Choosing moments to bound the energy of a nine-site piece of the triangular lattice in the extended Hubbard model

The sites, with one orbital each, lie on a triangular grid:

 1   2   3   4
   5       6   7
     8   9

The 12 nearest-neighbour bonds are 1–2–3–4, 6–7, 8–9, 1–5, 2–5, 3–6, 4–6, 4–7, 5–8 and 6–9. The Hamiltonian is H = −t Σ hᵢⱼ + U Σ nᵢ↑nᵢ↓ + V Σ (nᵢ − 1)(nⱼ − 1), where hᵢⱼ = Σσ (c†ᵢσ cⱼσ + h.c.) hops along a bond. Here t = 1, U = 2 and V = 1 on the bonds, so energies are in units of t.

E₀ is the lowest energy of this finite lattice model with eight electrons. Which of 10 families of constraints raise a lower bound on it most cheaply?

Bounds are rounded outwards (lower ones down, upper ones up), and in the table of candidates, shares between 1.5% and 2% are rounded down. Unless stated otherwise, gaps and percentages come from the printed numbers.

The one-electron levels are −2.858, −2.137, −1.184, −0.180, 0.351, 1, 1.300, 1.587 and 2.120, so eight free electrons close a shell below a gap of 0.531, at a total of −12.72. With the interaction, the best determinant found gives E₀ ≤ −10.868, and a Lanczos vector of spin 0 over 15,876 determinants gives E₀ ≤ −11.142. Their difference, 0.274, serves as the correlation energy.

A ground state makes the matrix ⟨A†B⟩ positive semidefinite for A, B in any list of operators, and has ⟨A†(Σnᵢ − 8)⟩ = 0, so the least ⟨H⟩ under these conditions is a lower bound. The first list has 1, cᵢσ, nᵢ, nᵢ↑nᵢ↓, cᵢ↑cᵢ↓, the spins Sᵢ and their adjoints. Averaging over spin rotations leaves 270 unknown moments, and the bound is −13.558. No state has the optimal moments found. They make site 5 empty, single and double with probabilities p₀ = 0.594, p₁ = 0.000 and p₂ = 0.406, for which Cauchy–Schwarz limits √(⟨h₁₅⟩² + ⟨h₂₅⟩² + ⟨h₅₈⟩²) to √(8p₁)(√p₀ + √p₂) = 0.00, yet they have √(1.458² + 0.762² + 0.921²) = 1.89.

At site 2 the equations of motion are
  [c₂↑, H] = −c₁↑ − c₃↑ − c₅↑ + 2n₂↓c₂↑ + φc₂↑,
  [n₂↓c₂↑, H] = 2n₂↓c₂↑ + φn₂↓c₂↑ − (n₂↓c₁↑ − S⁻₂c₁↓ + c†₁↓c₂↑c₂↓) − (n₂↓c₃↑ − S⁻₂c₃↓ + c†₃↓c₂↑c₂↓) − (n₂↓c₅↑ − S⁻₂c₅↓ + c†₅↓c₂↑c₂↓),
where φ = (n₁ − 1) + (n₃ − 1) + (n₅ − 1) is the potential of the other sites.
They suggest some of these 10 candidates, each taken together with adjoints, spin-rotated images and i ↔ j:
- Hubbard operators: nᵢ↓cᵢ↑ on the 9 sites
- bond hops: c†ᵢσ cⱼσ′ on the 12 bonds
- spin-dressed electrons: Sᶻᵢcⱼ↑ + S⁻ᵢcⱼ↓ on the 12 bonds
- charge-dressed electrons: nᵢcⱼ↑ on the 12 bonds
- exchange operators: Sᵢ·Sⱼ on the 12 bonds
- spin-dressed Hubbard operators: Sᶻᵢ(nⱼ↓ − ½)cⱼ↑ + S⁻ᵢ(nⱼ↑ − ½)cⱼ↓ on the 12 bonds
- distant charge dressings: nᵢcₖ↑ on the 12 pairs i, k two bonds apart
- distant hops: c†ᵢσ cₖσ′ on the 12 pairs i, k two bonds apart
- two-site density matrices: ρ ⪰ 0 on the 12 bonds
- three-site density matrices: ρ ⪰ 0 on the 16 connected triples

Each round tries every candidate left. The table gives the share of the remaining gap that it closes, and in brackets the moments that it adds. Of those that close at least 2% and a third of the round's largest share, the best per added moment is kept. A row ends when its family is kept. Nothing tried in round 5 reaches 2%, so we stop there. Figures for sets whose bounds aren't printed use unrounded values.

candidate | round 1 | round 2 | round 3 | round 4 | round 5
Hubbard operators | 16% (108) | 4% (84) | 0.1% (60) | 0.1% (36) | <0.1% (36)
bond hops | 78% (498)
spin-dressed electrons | 2% (446) | 9% (365) | 1% (288) | 1.6% (210) | 1% (209)
charge-dressed electrons | 43% (438) | 16% (357) | 1% (280) | 1% (208) | 1% (208)
exchange operators | 0% (225) | 0.5% (369) | 1% (513) | 4% (348)
spin-dressed Hubbard operators | 0.5% (498) | 0% (474) | 0% (474) | 0% (274) | <0.1% (237)
distant charge dressings | 27% (437) | 7% (374) | 1% (268) | 1% (256) | 1% (256)
distant hops | 17% (497) | 66% (784)
two-site density matrices | 23% (36) | 3% (12) | 1.5% (12) | 0% (0) | 0% (0)
three-site density matrices | 61% (1160) | 22% (983) | 14% (920)

round | added | moments | largest block | seconds for the kept set | E₀ ≥ | gap/correlation energy
1 | bond hops | 768 | 42 | 0.4 | −11.664 | 191%
2 | distant hops | 1552 | 66 | 2.0 | −11.322 | 66%
3 | three-site density matrices | 2472 | 66 | 7.5 | −11.297 | 57%
4 | exchange operators | 2820 | 78 | 11 | −11.291 | 54%

Once the bond hops are in, the gain from three-site density matrices falls from 1.468 to 0.116. Leaving one family out of the final set multiplies its gap by 6.2 (bond hops), 2.6 (distant hops), 1.19 (three-site density matrices) and 1.04 (exchange operators).

Here are some uncertified moments of the optima found, beside the trial state's. Some spin correlations are left out.

moment | round 1 | round 2 | round 4 | trial state
⟨n₁⟩ | 0.791 | 0.778 | 0.762 | 0.734
⟨n₂⟩ | 0.834 | 0.817 | 0.827 | 0.812
⟨n₃⟩ | 1.103 | 1.158 | 1.162 | 1.211
⟨n₄⟩ | 0.711 | 0.675 | 0.678 | 0.666
⟨n₅⟩ | 0.883 | 0.888 | 0.892 | 0.904
⟨n₁↑n₁↓⟩ | 0.094 | 0.095 | 0.097 | 0.104
⟨n₂↑n₂↓⟩ | 0.148 | 0.137 | 0.148 | 0.150
⟨n₃↑n₃↓⟩ | 0.263 | 0.289 | 0.302 | 0.345
⟨n₄↑n₄↓⟩ | 0.077 | 0.077 | 0.083 | 0.092
⟨n₅↑n₅↓⟩ | 0.164 | 0.165 | 0.170 | 0.183
⟨h₁₂⟩ | 1.046 | 1.008 | 0.991 | 0.962
⟨h₁₅⟩ | 1.277 | 1.342 | 1.365 | 1.438
⟨h₂₃⟩ | 1.218 | 1.221 | 1.258 | 1.301
⟨h₂₅⟩ | 0.871 | 0.848 | 0.829 | 0.820
⟨h₃₄⟩ | 0.745 | 0.649 | 0.627 | 0.545
⟨S₁·S₂⟩ | – | – | −0.117 | −0.098
⟨S₁·S₅⟩ | – | – | −0.226 | −0.234
⟨S₂·S₃⟩ | – | – | −0.192 | −0.186
⟨S₂·S₅⟩ | – | – | −0.063 | −0.062

The mean occupations per one-electron orbital, each rounded on its own, are:

level | round 1 | round 2 | round 4 | trial state
−2.858 | 1.998 | 1.978 | 1.978 | 1.990
−2.137 | 1.999 | 1.983 | 1.986 | 1.977
−1.184 | 1.995 | 1.972 | 1.970 | 1.967
−0.180 | 1.705 | 1.787 | 1.823 | 1.943
0.351 | 0.285 | 0.202 | 0.165 | 0.035
1.000 | 0.007 | 0.009 | 0.008 | 0.033
1.300 | 0.004 | 0.004 | 0.004 | 0.022
1.587 | 0.007 | 0.040 | 0.036 | 0.018
2.120 | 0.001 | 0.026 | 0.030 | 0.016

With the multipliers checked in interval arithmetic, the families kept give −11.291 ≤ E₀ ≤ −11.142. For other values of V, here is the bracket with the first list and Hubbard operators, and the share of it that one more family closes.

V | 0 | 0.25 | 0.5 | 2
E₀ ≤ | −9.605 | −9.926 | −10.284 | −13.898
E₀ ≥ | −10.136 | −10.758 | −11.452 | −18.175
bond hops | 10% | 46% | 62% | 74%
spin-dressed electrons | 62% | 29% | 12% | 4%
charge-dressed electrons | 19% | 52% | 67% | 72%
exchange operators | 0% | 0% | 0% | 0%
spin-dressed Hubbard operators | 12% | 5% | 2% | 2%
distant charge dressings | 10% | 37% | 50% | 59%
distant hops | 0% | 3% | 5% | 7%
two-site density matrices | 0.2% | 14% | 14% | 13%
three-site density matrices | 36% | 52% | 55% | 56%